Contact forces on a line: energy bounds for ABCD with masses 2 : 3 : 2 : 3

Particles on a continuous line, at zero total momentum, have H = Σpᵢ²/2mᵢ − Σgᵢⱼ δ(xᵢ − xⱼ), with ħ = 1, masses m_A = 2, m_B = 3, m_C = 2 and m_D = 3, and couplings g_AB = 2, g_AC = 1, g_AD = 2, g_BC = 2, g_BD = 1 and g_CD = 2. Bound the bottom E of the spectrum of ABCD, and test its stability.

Bounds given as decimals are rounded outwards (lower ones down, upper ones up), and decimal values of ε down. Percentages come from the printed numbers.

Pairs. If the kinetic energy is shared out as Σaᵢⱼpᵢⱼ², with pᵢⱼ conjugate to xᵢ − xⱼ, each attractive pair contributes at least −g²/4a. With μ the reduced mass, the naive a = 1/(6μ) drops the pairs' overall motion, and Hall and Post's a = (mᵢ + mⱼ)/(2μΣm) does not. Their optimized version also mixes spectators' momenta into each pᵢⱼ (particles are numbered alphabetically). Percentages are gaps to the best upper bound, relative to its size.
The attractive pairs AB, AC, AD, BC, BD and CD get a = (5/36, 1/6, 5/36, 5/36, 1/9, 5/36) and E ≥ −36/5 − 3/2 − 36/5 − 36/5 − 9/4 − 36/5 = −651/20 (90%), or a = (5/24, 1/5, 5/24, 5/24, 1/5, 5/24) and E ≥ −24/5 − 5/4 − 24/5 − 24/5 − 5/4 − 24/5 = −217/10 (27%). With p₁₂ = (p₁ − p₂)/2 − (7/64)p₃ − (1/32)p₄, p₁₃ = (p₁ − p₃)/2, p₁₄ = (p₁ − p₄)/2 − (1/32)p₂ − (7/64)p₃, p₂₃ = (p₂ − p₃)/2 + (7/64)p₁ + (1/32)p₄, p₂₄ = (p₂ − p₄)/2 and p₃₄ = (p₃ − p₄)/2 − (7/64)p₁ − (1/32)p₂, the shares can be a = (0.24514, 0.13588, 0.24514, 0.24514, 0.11787, 0.24514), rounded down, and E ≥ −20.28 (19%).

Orderings. Cut space into the orderings of the particles, and split each contact's g into shares y and y′ for the two orderings that meet there. In one ordering, give the particles numbers u that step up by y from left to right. Completing the squares |∂ᵢΨ + 2mᵢuᵢΨ|², with Σmu shifted to 0, absorbs those shares and leaves the energy ε = −2[Σmu² − (Σmu)²/Σm], so E ≥ min ε. One choice is y = g/2. Another is Barta's, 2mᵢuᵢ = −∂ᵢ ln ψ for ψ = exp(−Σκᵢⱼ|xᵢ − xⱼ|) with κ = μg, and then ε is ψ's local energy. Mirror images are counted together.
Here κ = 12/5 (AB), 1 (AC), 12/5 (AD), 12/5 (BC), 3/2 (BD) and 12/5 (CD).
ordering | ε for y = g/2 | 2mu from ψ | its ε
ABCD | −124/5 | −29/5, −3/2, 1, 63/10 | −313/20
ABDC | −53/4 | −29/5, −3/2, 3/2, 29/5 | −17.57
ACBD | −241/20 | −29/5, −19/5, 33/10, 63/10 | −409/20
ACDB | −241/20 | −29/5, −19/5, 33/10, 63/10 | −409/20
ADBC | −53/4 | −29/5, −3/2, 3/2, 29/5 | −17.57
ADCB | −124/5 | −29/5, −3/2, 1, 63/10 | −313/20
BACD | −77/4 | −63/10, −1, 1, 63/10 | −13.73
BADC | −124/5 | −63/10, −1, 3/2, 29/5 | −313/20
BCAD | −77/4 | −63/10, −1, 1, 63/10 | −13.73
BDAC | −241/20 | −63/10, −33/10, 19/5, 29/5 | −409/20
CABD | −241/20 | −29/5, −19/5, 33/10, 63/10 | −409/20
CBAD | −124/5 | −29/5, −3/2, 1, 63/10 | −313/20
Halving is limited by ABCD, where u = (0, 1, 2, 3) and E ≥ −2[38 − 16²/10] = −124/5 (45%). Barta's choice is limited by ACBD, and gives E ≥ −409/20 (20%).

Best shares. Maximizing min ε, with y + y′ ≥ g at each contact, is a convex problem, whose solution is rounded here. The last column compares its multipliers with the orderings' probabilities in the best one-term trial state, each rounded so that they add up to 1.
ordering | y | ε | probability
ABCD | 1.072, 0.68, 0.818 | −17.16 | 0.086 / 0.088
ABDC | 1.182, 0.5, 1.182 | −17.16 | 0.101 / 0.101
ACBD | 0.5, 1.32, 0.5 | −17.15 | 0.078 / 0.073
ACDB | 0.5, 1.32, 0.5 | −17.15 | 0.079 / 0.073
ADBC | 1.182, 0.5, 1.182 | −17.16 | 0.101 / 0.101
ADCB | 1.072, 0.68, 0.818 | −17.16 | 0.086 / 0.088
BACD | 0.928, 0.5, 0.928 | −17.16 | 0.070 / 0.077
BADC | 0.818, 0.68, 1.072 | −17.16 | 0.086 / 0.088
BCAD | 0.928, 0.5, 0.928 | −17.16 | 0.070 / 0.077
BDAC | 0.5, 1.32, 0.5 | −17.15 | 0.078 / 0.073
CABD | 0.5, 1.32, 0.5 | −17.15 | 0.079 / 0.073
CBAD | 1.072, 0.68, 0.818 | −17.16 | 0.086 / 0.088
So E ≥ −17.16, and with six decimals in y, E ≥ −17.154 (0.25%, 0.1 s).

Upper bounds. The state exp(−Σ c × gap between neighbours) is continuous if each rate c depends only on the two groups that the gap separates, and an ordering then has weight Π1/c, as does its mirror image.
Barta's ψ has c = 29/5 (A|BCD), 63/10 (B|ACD), 29/5 (C|ABD), 63/10 (D|ABC), 73/10 (AB|CD), 48/5 (AC|BD) and 73/10 (AD|BC), and the weighted mean of its unrounded ε gives E ≤ −17.02. Rates (5.7, 6.5, 5.7, 6.5, 7.6, 9.2, 7.6) give −17.083, and a sum of six such terms gives −17.111 (4.7 s).

Result. The same method bounds the fragments, whose energies are the break-up thresholds. For the whole cluster, −17.154 ≤ E ≤ −17.111. The thresholds obey E(ABD) ≥ −7.255, E(BCD) ≥ −7.255, E(ABC) ≥ −6.645 and E(ACD) ≥ −6.645, and the rest are no lower than the last, so ABCD is stable by at least 9.8.